Ground-state bootstrap of a chain of quartic oscillators

On the whole of ℝ³, with ħ = 1, H = ½(p_x² + p_y² + p_z²) + V and
  V = 0.5(x² + y² + z²) + 0.1(x⁴ + y⁴ + z⁴) + 0.1[(x − y)⁴ + (y − z)⁴].
Bound the ground energy E₀ on both sides.

Bounds, including derived ones, are rounded outwards (lower ones down, upper ones up). Widths, growth factors and percentages come from the printed numbers, and keep two significant digits.

Expanded, V = 0.2x⁴ − 0.4x³y + 0.6x²y² − 0.4xy³ + 0.3y⁴ − 0.4y³z + 0.6y²z² − 0.4yz³ + 0.2z⁴ + 0.5x² + 0.5y² + 0.5z². The ground state is invariant under (x, y, z) → (−x, −y, −z) and (x, z) → (z, x). The partial derivatives of V are
  V_x = 0.8x³ − 1.2x²y + 1.2xy² − 0.4y³ + x
  V_y = −0.4x³ + 1.2x²y − 1.2xy² + 1.2y³ − 1.2y²z + 1.2yz² − 0.4z³ + y
  V_z = −0.4y³ + 1.2y²z − 1.2yz² + 0.8z³ + z
Stationarity, ⟨[H, O]⟩ = 0, gives
  O = xp_x: ⟨p_x²⟩ = 0.8⟨x⁴⟩ − 1.2⟨x³y⟩ + 1.2⟨x²y²⟩ − 0.4⟨xy³⟩ + ⟨x²⟩
  O = yp_y: ⟨p_y²⟩ = −0.4⟨x³y⟩ + 1.2⟨x²y²⟩ − 1.2⟨xy³⟩ + 1.2⟨y⁴⟩ − 1.2⟨y³z⟩ + 1.2⟨y²z²⟩ − 0.4⟨yz³⟩ + ⟨y²⟩
  O = xp_y − yp_x: −0.4⟨x⁴⟩ + 0.4⟨x³y⟩ − 1.2⟨xy²z⟩ + 1.2⟨xyz²⟩ − 0.4⟨xz³⟩ + 0.4⟨y⁴⟩ = 0
  O = yp_z − zp_y: 0.4⟨x³z⟩ − 1.2⟨x²yz⟩ + 1.2⟨xy²z⟩ − 0.4⟨y⁴⟩ − 0.4⟨yz³⟩ + 0.4⟨z⁴⟩ = 0
So E₀ = ⟨ε⟩, with ε = 0.6x⁴ − 1.2x³y + 1.8x²y² − 1.2xy³ + 0.9y⁴ − 1.2y³z + 1.8y²z² − 1.2yz³ + 0.6z⁴ + x² + y² + z².

Every state has ⟨O†O⟩ ≥ 0, and the ground state also has ⟨O†[H, O]⟩ ≥ 0, as O cannot lower its energy. For O = ∂_x + W, with a polynomial W, these are ⟨P⟩ ≥ 0 and ⟨N⟩ ≥ 0, where
  P = xV_x + W² − W_x, N = ½V_xx − 2WV_x + 0.5|∇W|², and likewise in the other variables.

From below:
  O = ∂_x + 1.2x − 0.1y: P₁ = 0.8x⁴ − 1.2x³y + 1.2x²y² − 0.4xy³ + 2.44x² − 0.24xy + 0.01y² − 1.2
  O = ∂_y − 0.1x + 1.3y − 0.1z: P₂ = −0.4x³y + 1.2x²y² − 1.2xy³ + 1.2y⁴ − 1.2y³z + 1.2y²z² − 0.4yz³ + 0.01x² − 0.26xy + 0.02xz + 2.69y² − 0.26yz + 0.01z² − 1.3
  O = ∂_z − 0.1y + 1.2z: P₃ = −0.4y³z + 1.2y²z² − 1.2yz³ + 0.8z⁴ + 0.01y² − 0.24yz + 2.44z² − 1.2
  ε − 0.5P₁ − 0.5P₂ − 0.5P₃ = 0.2x⁴ − 0.4x³y + 0.6x²y² − 0.4xy³ + 0.3y⁴ − 0.4y³z + 0.6y²z² − 0.4yz³ + 0.2z⁴ − 0.225x² + 0.25xy − 0.01xz − 0.355y² + 0.25yz − 0.225z² + 1.85
This equals 1.71 + vᵀGv, where the positive pivots of G's Gaussian elimination show that it is a sum of squares:
  v = (z², yz, y², xz, xy, x², 1), G = [0.2, −0.2, 0.14, 0, −0.002, −0.007, −0.1125; −0.2, 0.32, −0.2, 0.002, 0, −0.002, 0.125; 0.14, −0.2, 0.3, 0, −0.2, 0.14, −0.1775; 0, 0.002, 0, 0.014, 0.002, 0, −0.005; −0.002, 0, −0.2, 0.002, 0.32, −0.2, 0.125; −0.007, −0.002, 0.14, 0, −0.2, 0.2, −0.1125; −0.1125, 0.125, −0.1775, −0.005, 0.125, −0.1125, 0.14], pivots ≈ 0.20, 0.12, 0.17, 0.014, 0.088, 0.069, 0.0050
Hence E₀ ≥ 1.71.

From above:
  O = ∂_x + 1.6x − 0.1y: N₄ = −2.56x⁴ + 4x³y − 4.08x²y² + 1.52xy³ − 0.08y⁴ − 2x² − xy + 0.6y² + 1.785
  O = ∂_y − 0.1x + 1.9y − 0.1z: N₅ = −0.08x⁴ + 1.76x³y − 0.08x³z − 4.8x²y² + 0.24x²yz + 4.8xy³ − 0.48xy²z + 0.24xyz² − 0.08xz³ − 4.56y⁴ + 4.8y³z − 4.8y²z² + 1.76yz³ − 0.08z⁴ + 0.6x² − xy − 2y² − yz + 0.6z² + 2.315
  O = ∂_z − 0.1y + 1.6z: N₆ = −0.08y⁴ + 1.52y³z − 4.08y²z² + 4yz³ − 2.56z⁴ + 0.6y² − yz − 2z² + 1.785
  −ε − 0.35N₄ − 0.29N₅ − 0.35N₆ = 0.3192x⁴ − 0.7104x³y + 0.0232x³z + 1.02x²y² − 0.0696x²yz − 0.724xy³ + 0.1392xy²z − 0.0696xyz² + 0.0232xz³ + 0.4784y⁴ − 0.724y³z + 1.02y²z² − 0.7104yz³ + 0.3192z⁴ − 0.474x² + 0.64xy − 0.84y² + 0.64yz − 0.474z² − 1.92085
This equals −2.31 + vᵀGv:
  v = (z², yz, y², xz, xy, x², 1), G = [0.3192, −0.3552, 0.257, 0.0116, −0.039, −0.013, −0.237; −0.3552, 0.506, −0.362, 0.0042, 0.077, −0.039, 0.32; 0.257, −0.362, 0.4784, −0.0074, −0.362, 0.257, −0.42; 0.0116, 0.0042, −0.0074, 0.026, 0.0042, 0.0116, 0; −0.039, 0.077, −0.362, 0.0042, 0.506, −0.3552, 0.32; −0.013, −0.039, 0.257, 0.0116, −0.3552, 0.3192, −0.237; −0.237, 0.32, −0.42, 0, 0.32, −0.237, 0.38915], pivots ≈ 0.32, 0.11, 0.22, 0.023, 0.058, 0.020, 0.0089
Hence E₀ ≤ 2.31.

Give weight 1 to x, y and z and weight 2 to each momentum. Both conditions, for all O up to a total weight, and stationarity, for products of two such O, form a semidefinite program in the moments. Its least and greatest ⟨H⟩ bound E₀, and its duals are checked exactly. The width between the bounds is relative to the zero-point energy, E₀ − min V ≈ 1.94.

constraints | free moments | lower | upper | width | seconds
⟨V⟩ with position moments only | 13 | 0 | none | — | 0.03
weight 2, without ⟨O†[H, O]⟩ ≥ 0 | 12 | 1.73 | none | — | 0.04
weight 2 (13 operators) | 12 | 1.73 | 2.26 | 0.27 | 0.07
weight 3 (32 operators) | 32 | 1.93793 | 1.953 | 0.0078 | 0.2
weight 4 (71 operators) | 65 | 1.9388042 | 1.938901 | 5.0×10⁻⁵ | 1
weight 5 (140 operators) | 129 | 1.93880699 | 1.93880706 | 3.6×10⁻⁸ | 8

Trial states give E₀ ≤ 1.979 (Hartree product) and E₀ ≤ 1.93880700 (24 oscillator states a variable). The bootstrap's upper bound passes the first at weight 3.

With constraints left out at weight 4, each bound's distance from the opposite end of the best interval, [1.93880699, 1.93880700], grows by the factor in brackets:

restriction | lower | upper
no O above weight 2 mixes variables | 1.927 (×4200) | 1.967 (×300)
no O above weight 2 mixes three variables | 1.9388027 (×1.5) | 1.93893 (×1.3)
⟨O†[H, O]⟩ ≥ 0 only to weight 3, stationarity kept | 1.93793 (×310) | 1.953 (×150)
no O of weight 4 acts on x or z | 1.93822 (×210) | 1.950 (×120)
no O of weight 4 acts on y | 1.93850 (×110) | 1.9450 (×66)

The same constraints bound other means. The further columns are uncertified.

mean of | certified at weight 4 | a loose optimum at weight 2, without ⟨O†[H, O]⟩ ≥ 0 | Hartree product state
x² | [0.35995, 0.36002] | 0.41 | 0.34
y² | [0.32437, 0.32449] | 0.37 | 0.30
xy | [0.04952, 0.04959] | 0.034 | 0 within 10⁻⁴
xz | [0.01167, 0.01171] | 0.0057 | 0 within 10⁻⁴
x⁴ | [0.37333, 0.37343] | 0.22 | 0.34
p_x² | [0.71371, 0.71377] | 0.62 | 0.73

The covariance of x and y is in [0.04952, 0.04959], so they are correlated. A Gaussian with variances 0.34, 0.29 and 0.34 gives E₀ ≤ 1.9841, above the best upper bound by 2.3% of the zero-point energy. The harmonic approximation min V + ½Σω, with min V ≈ 0 and ω ≈ 1, 1, 1, gives 1.5, which is provably too low.